Casimir bounds for spins 2 on a triangulated polyhedron with 8 vertices

All 8 sites have spin s = 2. H = Σ J Sᵢ·Sⱼ over 18 bonds:
J = 1 on the path 1–2–…–8, 1–4, 1–7, 2–4, 2–5, 2–7, 3–5, 4–6, 4–7, 5–7, 5–8, 6–8
Bound E₀, the lowest of its 390,625 energies, by splitting H into solvable pieces.

Bounds are rounded outwards (lower ones down, upper ones up). Gaps, the slack and its shares come from the printed numbers.

If H is a sum of pieces, E₀ is at least the sum of their lowest eigenvalues. S(A) sums the spins on the sites A, so S(A)² = Σ s(s+1) + 2Σ Sᵢ·Sⱼ. Two such spins of sizes a and b, coupled to c (written a ⊗ b → c), have S(A)·S(B) = [c(c+1) − a(a+1) − b(b+1)]/2. Images are under (1 3)(5 7).

Minimizing each bond, E₀ ≥ −18×2×(2 + 1) = −108. That would need S₄·S(1,2,3,5,6,7) = −6×6 = −36, below its minimum −26.

A star is a site with some of its neighbours. A linear program shares the couplings among stars:
  0.5 S₄·S(1,2,3,5,6,7) ≥ −0.5×2×(12 + 1) = −13
  0.5 S₅·S(2,3,4,6,7,8) ≥ −0.5×2×(12 + 1) = −13; likewise S₇·S(1,2,4,5,6,8)
  0.5 S₂·S(1,3,4,5,7) ≥ −0.5×2×(10 + 1) = −11
  0.5 S₆·S(4,5,7,8) ≥ −0.5×2×(8 + 1) = −9
  0.5 S₁·S(2,4,7) ≥ −0.5×2×(6 + 1) = −7; likewise S₃·S(2,4,5)
  0.5 S₈·S(5,6,7) ≥ −0.5×2×(6 + 1) = −7
Pairs in several pieces get their full J: 2×0.5 = 1 on 1–2, 1–4, 1–7, 2–4, 2–5, 4–5, 4–6, 5–6, 5–7, 5–8, 6–8 (and pairs equivalent by symmetry). So E₀ ≥ −13 − 2×13 − 11 − 9 − 2×7 − 7 = −80. No weights do better: ⟨Sᵢ·Sⱼ⟩ = −5 on 1–2, 1–4, 2–3, 3–4, 5–6, 5–8, 6–7, 7–8; −4 on 1–7, 2–4, 2–5, 2–7, 3–5, 4–5, 4–6, 4–7, 5–7, 6–8 obeys all such inequalities at this energy. But it makes S(5,6,7,8)² = 24 + 2×(−4×5 − 2×4) = −32, below its minimum 0.

Adding triangles and tetrahedra:
  0.5 S(1,2,4,7)² ≥ 0; likewise S(2,3,4,5)²
  0.5 S(5,6,7,8)² ≥ 0
  −S₂·S₄ ≥ −2×2 = −4
  S₄·S₆ ≥ −2×(2 + 1) = −6
Pairs in several pieces get their full J: 2×1 − 1 = 1 on 2–4 (and pairs equivalent by symmetry). Subtract the squares' s(s+1) terms, 6×6 = 36. So E₀ ≥ −4 − 6 − 36 = −46. Bicliques such as S(2,4)·S(1,3,5,7) gain nothing.

S(A)², S(B)² and S(A)·S(B) commute, so mixed pieces are solvable too, bonded or not:
  0.64 S₄·S(1,2,3,5,6,7) + 0.16 S(1,2,3,5,6,7)² is least at 2 ⊗ 4 → 2: 0.64×(−10) + 0.16×20 = −3.2
  0.68 S₂·S(1,3,4,5,7) + 0.18 S(1,3,4,5,7)² is least at 2 ⊗ 3 → 1: 0.68×(−8) + 0.18×12 = −3.28
  −0.2 S(1,7)·S(3,5) + 0.08 S(1,7)² + 0.08 S(3,5)² is least at 4 ⊗ 4 → 8: −0.2×16 + 0.08×20 + 0.08×20 = 0
  S₈·S(5,6,7) + 0.26 S(5,6,7)² is least at 2 ⊗ 3 → 1: (−8) + 0.26×12 = −4.88
  −0.24 S₁·S(3,5) + 0.08 S(3,5)² is least at 2 ⊗ 3 → 5: −0.24×6 + 0.08×12 = −0.48 [2 images]
  −0.24 S₁·S(5,6) + 0.08 S(5,6)² is least at 2 ⊗ 3 → 5: −0.24×6 + 0.08×12 = −0.48 [2 images]
  −0.32 S₂·S(4,6) + 0.18 S(4,6)² is least at 2 ⊗ 1 → 3: −0.32×2 + 0.18×2 = −0.28
  −0.08 S₁·S₆ ≥ −0.08×2×2 = −0.32; likewise S₃·S₆
Pairs in several pieces get their full J: 0.68 + 0.32 = 1 on 1–2, 2–5; 0.36 + 0.32 − 0.2 − 2×0.24 = 0 on 1–3, 1–5; 0.64 + 0.36 = 1 on 1–4, 4–5, 4–6; 0.32 − 0.08 − 0.24 = 0 on 1–6; 0.36 + 0.32 + 2×0.16 = 1 on 1–7; 0.68 + 0.64 − 0.32 = 1 on 2–4; 0.32 − 0.32 = 0 on 2–6; 0.52 + 0.32 + 0.16 = 1 on 5–6; 0.52 + 0.36 + 0.32 − 0.2 = 1 on 5–7 (and pairs equivalent by symmetry). Subtract the squares' s(s+1) terms, 3.96×6 = 23.76. So E₀ ≥ −3.2 − 3.28 − 4.88 − 2×0.48 − 2×0.48 − 0.28 − 2×0.32 − 23.76 = −37.96.

Any state's mean energy bounds E₀ from above. A collinear state with 4, 5, 7 down frustrates 1–2, 2–3, 4–5, 4–7, 5–7, 6–8 and gives −12×4 + 6×4 = −24. In a coupled state Sᵢ acts as gᵢS(A) (projection theorem), with g = 1 at first. Joining A to B adds the energy K times the product S(A)·S(B), where K = Σ J gᵢgⱼ over the bonds between them:
  Align S(1,5) to 4: g = 1/2.
  Align S(3,7) to 4: g = 1/2.
  Align S(4,8) to 4: g = 1/2.
  S(1,5) with S(3,7), 4 ⊗ 4 → 5: product (30 − 20 − 20)/2 = −5, K = 3×1×(1/2)×(1/2) = 0.75, energy −3.75; g scales by 1/2 and 1/2.
  S(1,3,5,7) with S₂, 5 ⊗ 2 → 3: product (12 − 30 − 6)/2 = −12, K = 4×1×(1/4) = 1, energy −12; g scales by (30 − 12)/12 = 3/2 and −1/2.
  S(1,2,3,5,7) with S₆, 3 ⊗ 2 → 5: product (30 − 12 − 6)/2 = 6, K = 2×1×(3/8) = 0.75, energy 4.5; g scales by (12 + 6)/30 = 3/5 and 2/5.
  S(1,2,3,5,6,7) with S(4,8), 5 ⊗ 4 → 1: product (2 − 30 − 20)/2 = −24, K = 6×1×(9/40)×(1/2) + 1×(−3/10)×(1/2) + 2×1×(2/5)×(1/2) = 0.925, energy −22.2.
So E₀ ≤ −3.75 − 12 + 4.5 − 22.2 = −33.45, with S = 1.

method | certified E₀ | relative gap to −35.230
18 bonds | ≥ −108.000 | 207%
+ 220 stars | ≥ −80.000 | 127%
+ 21 triangles and tetrahedra | ≥ −46.000 | 31%
+ 59 bicliques | ≥ −46.000 | 31%
11 pieces as above | ≥ −37.960 | 7.7%
best mixed pieces found (<0.1 s) | ≥ −37.370 | 6.1%
SDP, ⟨O†O⟩ ≥ 0 for O linear in the spins (18 moments, <0.1 s) | ≥ −42.209 | 20%
SDP, O quadratic (244 moments, 0.1 s) | ≥ −35.810 | 1.6%
collinear | ≤ −24.000 | 32%
coupled | ≤ −33.450 | 5.1%
matrix-product state (80 multiplets kept, S = 1, 1 s) | ≤ −35.230 | 0

Uncertified ⟨Sᵢ·Sⱼ⟩, averaged over images, in the matrix-product state (coupled state in brackets): −3.83 (−3.00) on 1–2, −3.72 (−2.70) on 1–4, −1.01 (−1.25) on 1–7, 3.22 (3.60) on 2–4, −2.10 (−3.00) on 2–5, −1.51 (−2.70) on 4–5, −4.56 (−4.80) on 4–6, 0.97 (2.25) on 5–6, −2.91 (−1.25) on 5–7, −1.97 (−2.70) on 5–8, −4.63 (−4.80) on 6–8. The last split's slack, −35.23 + 37.96 = 2.73, divides among its pieces by how far their means in that state (from unrounded correlations) exceed their minima:
piece | mean | minimum | share with images
−0.2 S(1,7)·S(3,5) + 0.08 S(1,7)² + 0.08 S(3,5)² | 0.59 | 0 | 22%
S₈·S(5,6,7) + 0.26 S(5,6,7)² | −4.39 | −4.88 | 18%
−0.32 S₂·S(4,6) + 0.18 S(4,6)² | 0.13 | −0.28 | 15%
−0.24 S₁·S(5,6) + 0.08 S(5,6)² | −0.295 | −0.48 | 14%
0.64 S₄·S(1,2,3,5,6,7) + 0.16 S(1,2,3,5,6,7)² | −2.88 | −3.2 | 12%
−0.24 S₁·S(3,5) + 0.08 S(3,5)² | −0.36 | −0.48 | 9%
−0.08 S₁·S₆ | −0.221 | −0.32 | 7%
0.68 S₂·S(1,3,4,5,7) + 0.18 S(1,3,4,5,7)² | −3.16 | −3.28 | 4%
Rounding makes the shares total 101%.